Four neutrons in the 0i13/2 shell with a delta force: bounds on the lowest I = 4 level

Four neutrons occupy one j = 13/2 orbit, a finite basis of 14 states, as in the simplest model of ¹⁸⁶Pb on a ¹⁸²Pb core. In MeV,
H = −2 n₀ − 0.49 n₂ − 0.27 n₄ − 0.17 n₆ − 0.12 n₈ − 0.08 n₁₀ − 0.05 n₁₂,
where n_J counts the pairs of angular momentum J = 0, 2, …, 12. The pair energies are those of an attractive contact force, scaled and rounded. Bound E, the lowest of the five levels with total spin I = 4.

After allowing for any numerical error, bounds are rounded outwards (lower ones down, upper ones up), and the certificate's collected terms down. Gaps and percentages come from the printed numbers.

⟨H⟩ depends only on the mean n_J ≥ 0, so minimizing it under any conditions that every state obeys bounds E from below. There are 4·3/2 = 6 pairs, so E ≥ 6·(−2) = −12. Written as a sum over pairs, I² fixes X = 6 n₂ + 20 n₄ + 42 n₆ + 72 n₈ + 110 n₁₀ + 156 n₁₂ at I(I + 1) + 4·2·j(j + 1) = 20 + 390 = 410. These sum rules give −6.88, at n₀ = 263/78 and n₁₂ = 205/78.

The square of the rank-k multipole operator (k = 2, …, 13) can't be negative. Recoupled into pairs, it is G_k = 4 + 2 Σ R_k(J) n_J ≥ 0, with R_k(J) = −14{13/2 13/2 J; 13/2 13/2 k} (a 6j symbol). With v particles unpaired (the seniority), the quasi-spin Casimir gives n₀ = (4 − v)(12 − v)/28. The levels divide into 1 with v = 2 and 4 with v = 4, so n₀ ≤ 5/7.

Of these 13 inequalities the minimum violates seven. Each step imposes the violated one that raises the bound most. Only the closest runners-up are named, and bounds come from the unrounded minima.
1. Imposing n₀ ≤ 5/7 gives E ≥ −2.91, at n₀ = 5/7, n₂ ≈ 2.764 and n₁₂ ≈ 2.522. In its place, G₁₃ (which was −2.7) would give −4.36, G₃ (which was −4.6) would give −4.72 and G₇ (which was −3.3) would give −5.12.
2. G₃ = 4 − (48620 n₀ + 31603 n₂ + 2105 n₄ − 19994 n₆ − 16654 n₈ + 10725 n₁₀ + 17303 n₁₂)/24310 is −2.82 there. Imposing G₃ ≥ 0 gives E ≥ −2.63, at n₀ = 5/7, n₂ ≈ 1.850, n₈ ≈ 1.632 and n₁₂ ≈ 1.804. In its place, G₁₃ (which was −1.0) would give −2.67 and G₅ (which was −0.62) would give −2.87.
3. G₅ = 4 − (184756 n₀ + 39083 n₂ − 81415 n₄ − 2886 n₆ + 64614 n₈ − 60159 n₁₀ + 73931 n₁₂)/92378 is −0.80 there. Imposing G₅ ≥ 0 gives E ≥ −2.61, at n₀ = 5/7, n₂ ≈ 1.71, n₆ ≈ 1.19, n₈ ≈ 0.271 and n₁₂ ≈ 2.12.
Now all 13 hold. For a certificate, subtract the conditions with rounded multipliers, collect terms, and give all 6 pairs the lowest coefficient:
H ≥ H − 1.394 (5/7 − n₀) − 0.1033 G₃ − 0.01778 G₅ − 0.002573 (X − 410)
≥ −0.426 − 0.364 n₀ − 0.364 n₂ − 0.329 n₄ − 0.364 n₆ − 0.364 n₈ − 0.330 n₁₀ − 0.364 n₁₂
≥ −0.426 − 6·0.364 ≥ −2.61.
Leaving out one group at a time, the linear program falls to −3.91 without seniority and to −2.91 without the odd-rank G_k, and can spare the even-rank G_k.

Trial states in this sector bound E from above. The one of seniority 2, with n_J ≈ 0.71, 0.41, 0.97, 0.46, 1.15, 1.55, 0.74, gives E ≤ −2.26. One of greatest G₂, with n_J ≈ 0.03, 1.60, 0.97, 1.07, 0.31, 0.03, 1.99, gives E ≤ −1.43. The best I = 4 vector in 48 determinants (9 ms), with n_J ≈ 0.71, 0.41, 0.97, 0.46, 1.15, 1.55, 0.74, gives E ≤ −2.27. The best vector's excess of 0.34 MeV over −2.61 comes from the certificate's terms (multiplier times value in the unrounded state), led by 0.1033·1.91 for G₃ (58%), 0.034·1.55 for n₁₀ (16%), 0.01778·2.88 for G₅ (15%) and 0.035·0.971 for n₄ (10%). The other 1% is rounding.

For O of the form a†a†a† (T1) or a†a†a (T2), the three-body terms of O†O + OO† ≥ 0 cancel, which leaves 34 matrix conditions on the n_J, of size ≤ 7. Step 3 violates 13, above all T2 at rank 7/2. That one implies −94 n₀ − 29 n₂ + 166 n₄ + 65 n₆ − 16 n₈ + 126 n₁₀ − 43 n₁₂ ≥ 0, where step 3 has −135, and this cut alone gives −2.56. With all 34, a minimum (uncertified) has n_J ≈ 0.71, 1.25, 0.54, 0.84, 0.44, 0.46, 1.76.
conditions | E ≥ | gap | time
sum rules | −6.88 | 344% | <1 ms
linear program | −2.61 | 25% | 1 ms
+ T1 | −2.61 | 25% | 20 ms
+ T2 | −2.51 | 18% | 60 ms
Gaps to the upper bound are shares of the 1.34 MeV of binding below −0.93, the mean energy of all states. So −2.51 ≤ E ≤ −2.27 MeV, with the lower bound from the T2 row, whose own certificate isn't printed.

Nearby spins have these numbers of levels, two lower bounds and upper bound.
I | levels | linear program | + T1, T2 | E ≤
0 | 2 | −4.01 | −4.01 | −4.00
2 | 4 | −2.65 | −2.54 | −2.49
3 | 1 | −1.63 | −1.49 | −1.13
4 | 5 | −2.61 | −2.51 | −2.27
5 | 3 | −1.58 | −1.45 | −1.15
6 | 5 | −2.56 | −2.46 | −2.17
7 | 3 | −1.52 | −1.39 | −1.09
8 | 6 | −2.48 | −2.38 | −2.12
The ground state lies at or below −4.00. Run on all 19 possible spins, listed or not, the linear program proves that it has I = 0, the least bound among the rest being −2.65 at I = 2.